A Schur complement for the spin-1/2 XXZ model on an open ladder of three rungs

The bonds ⟨ij⟩ are 1–2, 1–3, 2–4, 3–4, 3–5, 4–6, 5–6. H = Σ J [SᵢˣSⱼˣ + SᵢʸSⱼʸ + Δ SᵢᶻSⱼᶻ], in the sector whose total Sᶻ is N below its maximum. Enclose the lowest eigenvalue E₀ for
  (a) N = 3; J = 4; Δ = −2
  (b) N = 3; J = 4; Δ = 1
  (c) N = 3; J = 4 on 1–2, 5–6 and 8 elsewhere; Δ = 1

Bounds, including intermediate ones, are rounded outwards (lower ones down, upper ones up). Percentages come from the rounded numbers as printed.

(a) Turn sites 1, 4 and 5 by π about z, which reverses the sign of the transverse terms (Marshall). No off-diagonal element is positive, so by Perron–Frobenius some ground state is nonnegative and has every symmetry. Up to the site permutations (1 5)(2 6) and (1 2)(3 4)(5 6), and flipping all spins, the amplitudes (with their weights) are ψ₁ on ↓↓↓↑↑↑ (4), ψ₂ on ↓↓↑↑↓↑ (8), ψ₃ on ↓↑↓↑↓↑ (2), ψ₄ on ↓↑↓↑↑↓ (4), ψ₅ on ↓↑↑↓↓↑ (2). The weight w counts the configurations that share an amplitude. H is symmetric for the squared norm Σ wψ², and ⟨H⟩ = Σ wψ(Hψ)/Σ wψ². On the amplitudes, H acts as
  (Hψ)₁ = −4ψ₁ − 4ψ₂
  (Hψ)₂ = −2ψ₁ − 2ψ₄ − 2ψ₅
  (Hψ)₃ = −2ψ₃ − 4ψ₄ − 2ψ₅
  (Hψ)₄ = −4ψ₂ − 2ψ₃ + 4ψ₄ − 2ψ₅
  (Hψ)₅ = −8ψ₂ − 2ψ₃ − 4ψ₄ + 14ψ₅

Single out ψ₁, which has the lowest diagonal entry. Call its index a, and write Hₐₖ for the coefficient of ψₖ in (Hψ)ₐ. The block Q of the other amplitudes has no positive off-diagonal element. So for any positive vector u, it exceeds the diagonal matrix of the ratios dₖ = (Qu)ₖ/uₖ by a sum of squares. Eliminating those amplitudes then proves H ≥ E, if E is below every dₖ and Σₖ HₐₖHₖₐ/(dₖ − E) ≤ Hₐₐ − E. With u = (14, 14, 10, 9) the ratios are −19/7, −43/7, −31/5, −6, and E = −6.26 passes:
  8/(−19/7 + 6.26) ≤ 2.2563 ≤ −4 + 6.26 = 2.26.

For an upper bound, ψ = (14, 8, 8, 6, 5) has Hψ = (−88, −50, −50, −34, −34) and ⟨H⟩ = (−4928 − 3200 − 800 − 816 − 340)/(784 + 512 + 128 + 144 + 50) = −5042/809 ≤ −6.2323. Second-order perturbation theory, Hₐₐ − Σₖ HₐₖHₖₐ/(Hₖₖ − Hₐₐ), gives −4 − 2 = −6, provably too high.

Hence −6.26 ≤ E₀ ≤ −6.2323, a gap of 0.65% of the trial energy's depth below the best unsymmetrized configuration (at −2). Numerically (uncertified) E₀ ≈ −6.2363, so the lower bound has 86% of the slack.

(b) Now
  (Hψ)₁ = −ψ₁ − 4ψ₂
  (Hψ)₂ = −2ψ₁ − 3ψ₂ − 2ψ₄ − 2ψ₅
  (Hψ)₃ = ψ₃ − 4ψ₄ − 2ψ₅
  (Hψ)₄ = −4ψ₂ − 2ψ₃ − 5ψ₄ − 2ψ₅
  (Hψ)₅ = −8ψ₂ − 2ψ₃ − 4ψ₄ − 7ψ₅

Single out ψ₅. With u = (1, …, 1) the ratios are −5, −7, −3, −11, and E = −13.42 passes:
  16/(−7 + 13.42) + 4/(−3 + 13.42) + 8/(−11 + 13.42) ≤ 6.1819 ≤ −7 + 13.42 = 6.42.

With u = (1, 2, 2, 3) the ratios are −9, −7, −5, −9, and E = −12.61 passes:
  16/(−7 + 12.61) + 4/(−5 + 12.61) + 8/(−9 + 12.61) ≤ 5.5938 ≤ −7 + 12.61 = 5.61.

For an upper bound, ψ = (2, 6, 5, 9, 17) has Hψ = (−26, −74, −65, −113, −213) and ⟨H⟩ = (−208 − 3552 − 650 − 4068 − 7242)/(16 + 288 + 50 + 324 + 578) = −1965/157 ≤ −12.5159. Second-order perturbation theory gives −7 − 4 − 1/2 − 4 = −15.5, provably too low.

Hence −12.61 ≤ E₀ ≤ −12.5159, a gap of 1.7% of the trial energy's depth below the best unsymmetrized configuration (at −7). Numerically E₀ ≈ −12.5175, so the lower bound has 98% of the slack.

(c) Now
  (Hψ)₁ = −4ψ₁ − 8ψ₂
  (Hψ)₂ = −4ψ₁ − 4ψ₂ − 4ψ₄ − 4ψ₅
  (Hψ)₃ = 4ψ₃ − 4ψ₄ − 4ψ₅
  (Hψ)₄ = −8ψ₂ − 2ψ₃ − 8ψ₄ − 2ψ₅
  (Hψ)₅ = −16ψ₂ − 4ψ₃ − 4ψ₄ − 12ψ₅

Single out ψ₅. With u = (1, …, 1) the ratios are −12, −12, 0, −18, and E = −21.71 passes:
  64/(−12 + 21.71) + 16/(0 + 21.71) + 8/(−18 + 21.71) ≤ 9.4845 ≤ −12 + 21.71 = 9.71.

With u = (2, 4, 3, 5) the ratios are −20, −11, −8/3, −78/5, and E = −20.88 passes:
  64/(−11 + 20.88) + 16/(−8/3 + 20.88) + 8/(−78/5 + 20.88) ≤ 8.8714 ≤ −12 + 20.88 = 8.88.

For an upper bound, ψ = (3, 6, 4, 7, 16) has Hψ = (−60, −128, −76, −144, −332) and ⟨H⟩ = (−720 − 6144 − 608 − 4032 − 10624)/(36 + 288 + 32 + 196 + 512) = −2766/133 ≤ −20.7969. Second-order perturbation theory gives −12 − 8 − 1 − 2 = −23, provably too low.

Hence −20.88 ≤ E₀ ≤ −20.7969, a gap of 0.94% of the trial energy's depth below the best unsymmetrized configuration (at −12). Numerically E₀ ≈ −20.8059, so the lower bound has 89% of the slack.